Bottom of the lowest band, from local energies, in a tetragonal lattice with space group P4/ncc

A particle in the infinite continuum has H = −∇² + V, where

V = 0.6 C₁ + 0.6 C₂
C₁ = sin x sin 2z + sin y sin 2z
C₂ = sin 2x cos y sin z − cos x sin 2y sin z

The coordinates are the phases bᵢ·r of the cell's reciprocal basis, so ∇² = ∂x² + ∂y² + 0.25∂z², with energies in units of ħ²b₁²/2m. Reciprocal vectors G = (h, j, l) have integer entries, and |G|² = h² + j² + 0.25l². Bound the least energy E₀, which is measured from V's mean.

Bounds and percentage ranges are rounded outwards (lower limits down, upper ones up). Percentages come from the printed numbers.

Term by term V ≥ −(0.6×2 + 0.6×2) = −2.4, and subdividing the cell proves V ≥ v = −1.21. To improve on E₀ ≥ −1.21, write H = (∇ + ∇S)†·(∇ + ∇S) + ε, with S real and periodic. Here ε = V + ∇²S − |∇S|² is the local energy of exp(−S). The first term is nonnegative and annihilates exp(−S), so min ε ≤ E₀ ≤ max ε (Barta).

Build S from C₁ and C₂. Each symmetrized wave C below has −∇²C = tC, so its coefficient in ∇Cᵢ·∇Cⱼ is that in CᵢCⱼ times (tᵢ + tⱼ − t)/2.

wave | t | size at most
C₁ | 2 | 2
C₂ | 5.25 | 2
C₃ = cos 2z | 1 | 1
C₄ = sin x sin y | 2 | 1
C₅ = sin x sin y cos 2z | 3 | 1
C₆ = cos 2x + cos 2y | 4 | 2
C₇ = cos 4z | 4 | 1
C₈ = cos 2x cos 2z + cos 2y cos 2z | 5 | 2
C₉ = sin x sin y cos 4z | 6 | 1
C₁₀ = cos 2x cos 4z + cos 2y cos 4z | 8 | 2
C₁₁ = sin 3x sin y + sin x sin 3y | 10 | 2
C₁₂ = cos 3x cos y cos z − cos x cos 3y cos z | 10.25 | 2
C₁₃ = sin 3x sin y cos 2z + sin x sin 3y cos 2z | 11 | 2
C₁₄ = cos 3x cos y cos 3z − cos x cos 3y cos 3z | 12.25 | 2
C₁₅ = cos 4x + cos 4y | 16 | 2
C₁₆ = cos 4x cos 2z + cos 4y cos 2z | 17 | 2
C₁₇ = sin 3x sin 3y | 18 | 1
C₁₈ = sin 3x sin 3y cos 2z | 19 | 1
C₁₉ = cos 4x cos 2y + cos 2x cos 4y | 20 | 2
C₂₀ = cos 4x cos 2y cos 2z + cos 2x cos 4y cos 2z | 21 | 2

C₁² = 1/2 + C₄ − (1/4) C₆ − (1/2) C₇ − C₉ + (1/4) C₁₀, so |∇C₁|² = 1 + C₄ + C₉ − (1/2) C₁₀
C₁C₂ = −(1/4) C₁₂ + (1/4) C₁₄, so ∇C₁·∇C₂ = (3/8) C₁₂ − (5/8) C₁₄
C₂² = 1/4 − (1/4) C₃ − (1/4) C₄ + (1/4) C₅ + (1/8) C₆ − (1/8) C₈ − (1/4) C₁₁ + (1/4) C₁₃ − (1/8) C₁₅ + (1/8) C₁₆ − (1/4) C₁₇ + (1/4) C₁₈ − (1/8) C₁₉ + (1/8) C₂₀, so |∇C₂|² = 21/16 − (19/16) C₃ − (17/16) C₄ + (15/16) C₅ + (13/32) C₆ − (11/32) C₈ − (1/16) C₁₁ − (1/16) C₁₃ + (11/32) C₁₅ − (13/32) C₁₆ + (15/16) C₁₇ − (17/16) C₁₈ + (19/32) C₁₉ − (21/32) C₂₀

For S = s₁C₁ + s₂C₂, ε has mean −s₁² − 1.3125 s₂², and its terms include C₁ times 0.6 − 2 s₁ and C₂ times 0.6 − 5.25 s₂.

The coefficients 0.3 and 4/35 would make ∇²S cancel V. Tuned for a term-by-term estimate, S = 0.3 C₁ + 0.11 C₂ gives
ε = −0.10588125 + 0.0225 C₂ + 0.01436875 C₃ − 0.07714375 C₄ − 0.01134375 C₅ − 0.004915625 C₆ + 0.004159375 C₈ − 0.09 C₉ + 0.045 C₁₀ + 0.00075625 C₁₁ − 0.02475 C₁₂ + 0.00075625 C₁₃ + 0.04125 C₁₄ − 0.004159375 C₁₅ + 0.004915625 C₁₆ − 0.01134375 C₁₇ + 0.01285625 C₁₈ − 0.007184375 C₁₉ + 0.007940625 C₂₀.
The waves add up to at most 0.5537 in size, so E₀ ≥ −0.660.

Tuned for the true minimum, S = 0.25 C₁ + 0.11 C₂ gives
ε = −0.07838125 + 0.1 C₁ + 0.0225 C₂ + 0.01436875 C₃ − 0.04964375 C₄ − 0.01134375 C₅ − 0.004915625 C₆ + 0.004159375 C₈ − 0.0625 C₉ + 0.03125 C₁₀ + 0.00075625 C₁₁ − 0.020625 C₁₂ + 0.00075625 C₁₃ + 0.034375 C₁₄ − 0.004159375 C₁₅ + 0.004915625 C₁₆ − 0.01134375 C₁₇ + 0.01285625 C₁₈ − 0.007184375 C₁₉ + 0.007940625 C₂₀.
At (π/2, π/2, 0), ε ≈ −0.250, and subdivision proves −0.291 ≤ ε ≤ 0.21 everywhere.

Since min ε is concave in S, it can be maximized numerically, and then proved by subdivision. The listed waves join S in order of their terms' sizes in the last ε above. The shortfall is measured from the upper end of −0.10764 ≤ E₀ ≤ −0.10763, which Ritz's method and a Schur complement give in 491 fully symmetric functions (the ground state is positive, so it has that symmetry).

waves in S | rounded coefficients of C₁, C₂ | E₀ ≥ | relative shortfall | time
C₁ and C₂ | 0.25, 0.10 | −0.291 | 170% | 79 ms
+ C₉, C₁₄ | 0.27, 0.10 | −0.207 | 92% | 4.1 s
+ C₄, C₁₀, C₁₂ | 0.27, 0.11 | −0.165 | 53% | 0.7 s
+ C₃, C₅, C₁₈, C₁₉, C₂₀ | 0.29, 0.11 | −0.139 | 29% | 0.7 s
+ C₆, C₇, C₈, C₁₁, C₁₃, C₁₅, C₁₆, C₁₇ | 0.30, 0.11 | −0.127 | 18% | 0.8 s
+ 20 more from the previous row's ε | 0.30, 0.11 | −0.1108 | 2.9% | 1.8 s

Second-order perturbation theory gives −0.6²×(1/2)/2 − 0.6²×(1/4)/5.25 ≈ −0.107143, which is provably too high, by 0.45% to 0.47% of |E₀|.

Scale V by λ, and compare the first row's bound and relative shortfall with those of the Schur complement on the 10 functions of least t, which lowers λV among the rest to a floor proved afresh for each λ. Barta's bounds use the unrounded coefficients.

λ | E₀ at most | floor of λV | rounded coefficients in S | Barta | Schur
0.25 | −0.00669898 | −0.301 | 0.073, 0.028 | −0.02206 (229%) | −0.00669917 (0.0028%)
1 | −0.10763 | −1.21 | 0.25, 0.10 | −0.291 (170%) | −0.10784 (0.20%)
4 | −1.58 | −4.81 | 0.64, 0.28 | −2.41 (53%) | −1.76 (11%)
16 | −12.1 | −19.3 | 1.4, 0.54 | −13.8 (14%) | −17.2 (42%)

Barta's bound is the higher only at λ = 16.